The monomer–dimer gas on the bow-tie lattice with two types of bond

The infinite bow-tie lattice has sites A and B in each cell (r₁,r₂). With a bare letter meaning cell 0, the bonds of type 1 are the translates of A–B, A–B(−1,0), A–B(0,−1) and A–B(−1,−1); those of type 2 are the translates of A–A(1,0). Dimers cover bonds, no two sharing a site, with activity 2z on type 1 and z on type 2, where z = 1. Bound the pressure p = lim (ln Z)/N per site.

Bounds are rounded outwards (lower ones down, upper ones up), and the gaps between them come from the printed numbers.

By Heilmann–Lieb the matching polynomial's roots are real, with squares x ≤ 4×9 = 36, as a path continues along bonds of total weight at most 9. So p is the mean of g(x) = ½ ln(1 + x), whose derivatives alternate in sign. By Godsil, ⟨xᵏ⟩ counts closed walks of length 2k on the tree of self-avoiding paths, each outward step weighted by its activity over z.

From A, the paths of 1, 2, … steps weigh 10, 66, 466, 2978, 19634, and the closed walks of 2, 4, … steps 10, 10² + 4×2×6 + 2×9 = 166, 10³ + 2×10×66 + 4×2×6² + 2×9² + 466 = 3236, then 68230 and 1506924.
From B, the paths of 1, 2, … steps weigh 8, 64, 416, 2800, 18032, and the closed walks of 2, 4, … steps 8, 8² + 4×2×8 = 128, 8³ + 2×8×64 + 4×2×8² + 416 = 2464, then 51648 and 1136864.
With two rings of 3 bonds per cell, of total weight 8, the mean first departs from that on the tree of all non-reversing paths at k = 3: 2874 − 6×8/2 = 2850.

For k = 0, 1, …, the moments mₖ = ⟨xᵏ⟩ begin 1, 9, 147, 2850, 59939, 1321894, 30074190, 699393508. The means of (36 − x)xᵏ begin 27, 177, 2442, 42661, 835910, 17513994.

A Gauss, Radau or Lobatto rule replaces the spectrum by a few weighted nodes with the same moments up to order K, fixing none, one or both ends of x's range as nodes. The others are the roots of a polynomial that is orthogonal under the weight which vanishes at those ends. The rule integrates a Hermite interpolant of g, whose remainder has one sign, so rules with a node at 0 give lower bounds and the others upper bounds.
K = 1: Lobatto gives (3/4) g(0) + (1/4) g(36), so p ≥ 0.451.
   Gauss gives g(9), so p ≤ 1.152.
K = 2: Radau gives (22/49) g(0) + (27/49) g(49/3), so p ≥ 0.785.
   Radau gives (243/265) g(59/9) + (22/265) g(36) ≈ 0.9272 + 0.1499, so p ≤ 1.078.
K = 3: Lobatto gives 0.3936 g(0) + 0.577805 g(814/59) + 0.028562 g(36) ≈ 0 + 0.77842 + 0.05157, so p ≥ 0.829.
   Gauss, from the roots of 22x² − 509x + 1347, gives 0.6507 g(3.048) + 0.34929 g(20.088) ≈ 0.4549 + 0.5324, so p ≤ 0.988.
K = 4: Radau, from the roots of 1347x² − 40167x + 229511, gives 0.2876 g(0) + 0.4687 g(7.705) + 0.24368 g(22.115) ≈ 0 + 0.5071 + 0.3826, so p ≥ 0.889.
   Radau, from the roots of 11535x² − 239871x + 529211, gives 0.59941 g(2.509) + 0.39094 g(18.29) + 0.0096471 g(36) ≈ 0.3762 + 0.5785 + 0.0174, so p ≤ 0.973.
K = 5: Lobatto, from the roots of x² − 27.5743x + 139.410, gives 0.2641 g(0) + 0.4519 g(6.668) + 0.2808 g(20.91) + 0.003216 g(36) ≈ 0 + 0.460 + 0.433 + 0.006, so p ≥ 0.899.
   Gauss, from the roots of 198051x³ − 7235001x² + 64498118x − 81383265, gives 0.4706 g(1.506) + 0.34892 g(11.70) + 0.18044 g(23.32) ≈ 0.2162 + 0.4434 + 0.2879, so p ≤ 0.948.

Gaps are relative to the last row's midpoint, p ≈ 0.928, and K = 9 is skipped.
K | p ≥ | p ≤ | gap/p
6 | 0.915 | 0.944 | 3.1%
7 | 0.918 | 0.935 | 1.8%
8 | 0.9234 | 0.9335 | 1.1%
10 | 0.9262 | 0.9301 | 0.42%
11 | 0.9265 | 0.9290 | 0.27%
These rules and 11 exact moments took 0.4 s. The Mayer series begins 9/2 − 147/4 + 475 − 59939/8 ≈ −7050, with growing terms. Over a range of z, K = 8 gives:
z | p ≥ | p ≤
1/4 | 0.48504 | 0.48539
1/2 | 0.6883 | 0.6908
1 | 0.9234 | 0.9335
2 | 1.181 | 1.209
4 | 1.453 | 1.511
10 | 1.824 | 1.938

The covered share of the sites is ρ = ⟨zx/(1 + zx)⟩. Its derivatives in x alternate too, and the rules without the top node are Padé approximants. These are the first few.
ρ ≤ 9z/(1 + 9z) = 0.9000
ρ ≥ 27z/(3 + 49z) ≥ 0.5192
ρ ≤ (198z + 1347z²)/(22 + 509z + 1347z²) ≤ 0.8227
ρ ≥ (12123z + 163494z²)/(1347 + 40167z + 229511z²) ≥ 0.6479
ρ ≤ (1782459z + 36001512z² + 81383265z³)/(198051 + 7235001z + 64498118z² + 81383265z³) ≤ 0.7773
K = 11 gives 0.725 ≤ ρ ≤ 0.737. The Bethe approximation, which ignores rings, gives p ≈ 0.9282, and that is not excluded by the bounds.